Two qubits with antisymmetric exchange, and one mode with transverse coupling

With Pauli matrices X, Y, Z and an untruncated oscillator a, in units of a's quantum,
H = 0.25(Z₁ + Z₂) + X₁Z₂ − Z₁X₂ + a†a + 0.5(X₁ − X₂)(a + a†).
Bound the ground energy E from below, by sums of squares and by constraints on the ground state's moments.

Bounds are rounded outwards (lower ones down, upper ones up). Gaps and percentages come from the printed numbers, unless stated otherwise.

H is real. A Ritz state with up to 10 quanta gives E ≤ −2.31931838, which is S ≈ 0.258 below the uncoupled level at −2.0616. Dropping the square A†A with A = 0.5(X₁ − X₂) + a leaves −0.5 + 0.25(Z₁ + Z₂) + 0.5X₁X₂ + X₁Z₂ − Z₁X₂, so E ≥ −2.6214, a gap of 1.2 S.

Any other squares A†A may be dropped too, if what remains acts on the qubits alone. Letting A combine a, a† and qubit operators of the same symmetry gives −2.3291, closing 97% of that gap. Further terms in A, the best pair first, with the runners-up in brackets:
X₁a and X₁a†: −2.3214, 99% closed (in their place, the pair with X₂a would reach about −2.3214 and that with X₁X₂a −2.3231).
Z₂a and Z₂a†: −2.31982, 99.8% closed (in their place, the pair with X₁Z₂a would reach about −2.31982 and that with iY₁X₂a −2.31986).

Pruned and rounded, such a certificate is H = R + Σ Qᵢⱼvᵢ†vⱼ, with Q positive semidefinite and given by its lower triangle:
v = (X₁, Z₁, X₂, iX₁Y₂, iY₁X₂, Y₁Y₂, a, a†),
Q = [0.373; 0.045, 0.039; −0.287, −0.086, 0.518; 0.173, 0.079, −0.381, 0.299; 0.295, 0.079, −0.259, 0.187, 0.299; 0.072, 0.06, −0.137, 0.125, 0.125, 0.096; 0.39, −0.055, −0.33, 0.139, 0.139, −0.087, 0.912; 0.11, 0.055, −0.17, 0.139, 0.139, 0.087, 0, 0.088].
Expanding reproduces H's terms with oscillators, here up to adjoints:
X₁a: 0.39 + 0.11 = 0.5
X₂a: −0.33 − 0.17 = −0.5
a†a: 0.912 + 0.088 = 1
Z₁a: −0.055 + 0.055 = 0
iX₁Y₂a: −0.139 + 0.139 = 0
iY₁X₂a: −0.139 + 0.139 = 0
Y₁Y₂a: −0.087 + 0.087 = 0
What remains is R = −1.712 + 0.416X₁X₂ + 0.238(X₁Z₂ − Z₁X₂) + 0.158Y₁Y₂ − 0.374Z₁Z₂, whose lowest eigenvalue gives E ≥ −2.348. This short version closes 91% of the first gap.

Allowing every A that is linear in the oscillator is the same as minimizing ⟨H⟩ over moments of degree 2 with all ⟨A†A⟩ ≥ 0, and gives −2.319386. An eigenstate also has ⟨[H, O]⟩ = 0, which that optimum violates. Of the most violated cases, these four gain most, with shares from unrounded bounds:
[H, X₁X₂a²] = X₁a − X₂a − 2i(Y₁a² − Y₂a²) − 2X₁X₂a² + 0.5i(X₁Y₂a² + Y₁X₂a²) has the mean 0.0021. Imposed alone, it closes under 1% of what is left.
[H, X₁a] = −0.5 + 0.5X₁X₂ − X₁a + 0.5iY₁a − 2iY₁X₂a has the mean 4.1e-4. Imposed alone, it closes under 1% of what is left.
[H, X₂a] = 0.5 − 0.5X₁X₂ − X₂a + 0.5iY₂a + 2iX₁Y₂a has the mean −4.1e-4. Imposed alone, it closes under 1% of what is left.
[H, Y₁Y₂a] = −0.5i(Y₁Z₂ − Z₁Y₂) − 0.5i(X₁Y₂a + Y₁X₂a) − Y₁Y₂a − i(Y₁Z₂a² + Y₁Z₂a†a − Z₁Y₂a² − Z₁Y₂a†a) has the mean 3.7e-4. Imposed alone, it closes under 1% of what is left.
A ground state has ⟨O†[H, O]⟩ ≥ 0 as well, since O cannot lower its energy. One case limits the fourth moment:
O = a²: ⟨X₁a†²a − X₂a†²a + 2a†²a²⟩ ≤ 0.

In the table O runs over the products whose commutator fits the degree, and ⟨Oᵢ†[H, Oⱼ]⟩ is a positive matrix.
constraints | moments | lower bound | gap/S | time
degree 2: squares | 51 | −2.319386 | 2.6e-4 | 20 ms
and [H, O] | 51 | −2.319341 | 8.8e-5 | 20 ms
and O†[H, O] | 51 | −2.319333 | 5.7e-5 | 60 ms
degree 4: squares alone | 125 | −2.319386 | 2.6e-4 | 70 ms
and O†[H, O] for O = a² | 125 | −2.319338 | 7.6e-5 | 50 ms
and [H, O] | 125 | −2.3193238 | 2.1e-5 | 60 ms
and O†[H, O] | 125 | −2.31931844* | 2.3e-7 | 0.3 s
*Proved, but the solver was too inaccurate to tell whether these constraints give more.
Squares of degree 4 alone gain nothing, as their quartic terms cannot cancel. The solver's residuals are bounded with the ground state's ‖aᵏψ‖ ≤ 1, which follows from taking those powers for O. Maximizing ⟨H⟩ under the last row's constraints gives E ≤ −2.3193183 with no trial state.

With ⟨H⟩ held below the Ritz bound, the sixth row encloses these moments of the equal mixture of ground states:
moment | first row's optimum (uncertified) | proved
⟨Z₁⟩ | −0.372 | [−0.3724, −0.3722]
⟨Z₂⟩ | −0.372 | [−0.3724, −0.3722]
⟨X₁Z₂⟩ | −0.850 | [−0.8497, −0.8495]
⟨Z₁X₂⟩ | 0.850 | [0.8495, 0.8497]
⟨X₁a⟩ | −0.347 | [−0.3465, −0.3464]
⟨X₂a⟩ | 0.347 | [0.3464, 0.3465]
⟨a²⟩ | 0.347 | [0.3464, 0.3465]
⟨a†a⟩ | 0.259 | [0.2588, 0.2589]